Laser alignment of 4-fluoropyridine at 10 GW/cm²

Treat 4-fluoropyridine (SMILES Fc1ccncc1) as a rigid rotor with polarizabilities 10.97, 11.32 and 5.72 Å³ along its principal axes of inertia a, b and c (B3LYP/def2-SVPD), in a linearly polarized, nonresonant laser. With no angular momentum about the polarization, a state is a function of the polarization's direction n = (x, y, z) in that frame. In GHz, with L = −i n×∇ on the unit sphere, rounded rotational constants, a coupling of 0.3163 per Å³·GW/cm² and an isotropic shift dropped,

H = 5.99 L_x² + 2.57 L_y² + 1.8 L_z² − 16.6x² − 17.7y².

Ignoring nuclear spin, bound the ground level E, the distance δ to the lowest level that is odd under n → −n, and the alignment ⟨y²⟩. All claims are about this model, not about experiment.

Bounds, including derived ones, are rounded outwards (lower ones down, upper ones up). Percentages come from the printed numbers.

Write X = x², Y = y² and Z = z², so that X + Y + Z = 1. Since ‖(iL_x − w·yz)ψ‖² ≥ 0, L_x² ≥ w(Z − Y) − w²YZ for any real w, and cyclically for the other axes. The choices w = (−1.005, 1.33, −0.325) give

5.99 L_x² ≥ −6.01995(Z − Y) − 6.05004975YZ,
2.57 L_y² ≥ 3.4181(X − Z) − 4.546073ZX,
1.8 L_z² ≥ −0.585(Y − X) − 0.190125XY,

so H ≥ U ≈ −12.5969X − 12.2651Y − 9.4381Z − 6.05YZ − 4.5461ZX − 0.1901XY. A quadratic on a triangle is lowest at a corner, or at a stationary point of an edge or of the inside. The corners give −12.5969, −12.2651 and −9.4381, and the stationary points −12.6943 at (0, 0.734, 0.266), −12.7027 at (0.847, 0, 0.153) and −12.7118 at (0.494, 0.308, 0.197). Hence E ≥ −12.712, where the potential alone gives −17.7.

The table shows what each square is worth, with the other w's optimized again. If the w's add to zero, U is the local energy of the exponential of a quadratic form, as in Barta's method. Slack is the distance to the best upper bound below, −12.357008, relative to the zero-point energy 5.34.

choice | bound | slack
all three free | −12.712 | 6.6%
sum zero: (−1.005, 1.33, −0.325) | −12.712 | 6.6%
without 5.99 L_x² | −15.06 | 51%
without 2.57 L_y² | −13.97 | 30%
without 1.8 L_z² | −12.845 | 9.1%

Here the third free parameter gains almost nothing over Barta's form.

From above, a constant has energy −34.3/3, so E ≤ −11.433, too high by 17% of the zero-point energy. To converge, keep the spherical harmonics of one parity up to degree J (Ritz's upper bound), and among the rest replace the potential by −17.7. That lowers H and leaves only degree J + 2 coupled, while higher degrees lie above 1.8(J + 4)(J + 5) − 17.7.

J (even, odd) | E | odd level | δ | time
0, 1 | [−12.9, −11.4] | [−9.58, −9.12] | [1.8, 3.8] | 10 ms
2, 3 | [−12.3584, −12.3485] | [−9.4712, −9.4693] | [2.877, 2.890] | 10 ms
4, 5 | [−12.357025, −12.357008] | [−9.4709496, −9.4709476] | [2.88605, 2.88608] | 10 ms

This passes the three squares at J = 2. Without the laser δ would be 4.37, so it is now 0.66 of that. E is concave in the coefficient 17.7 of −y², with slope −⟨y²⟩. It is at least −12.28706 at 17.5 and −12.42747 at 17.9, and at most −12.357 midway. So (−12.28706 + 12.357)/0.2 ≤ ⟨y²⟩ ≤ (−12.357 + 12.42747)/0.2, and the b axis of 4-fluoropyridine has 0.3497 ≤ ⟨y²⟩ ≤ 0.3524. The last Ritz state has means (0.417, 0.351, 0.232) for (X, Y, Z), uncertified.

Gaps and ratios use the printed bounds unless stated. Intermediate decimals and uncertified values are each rounded from full precision.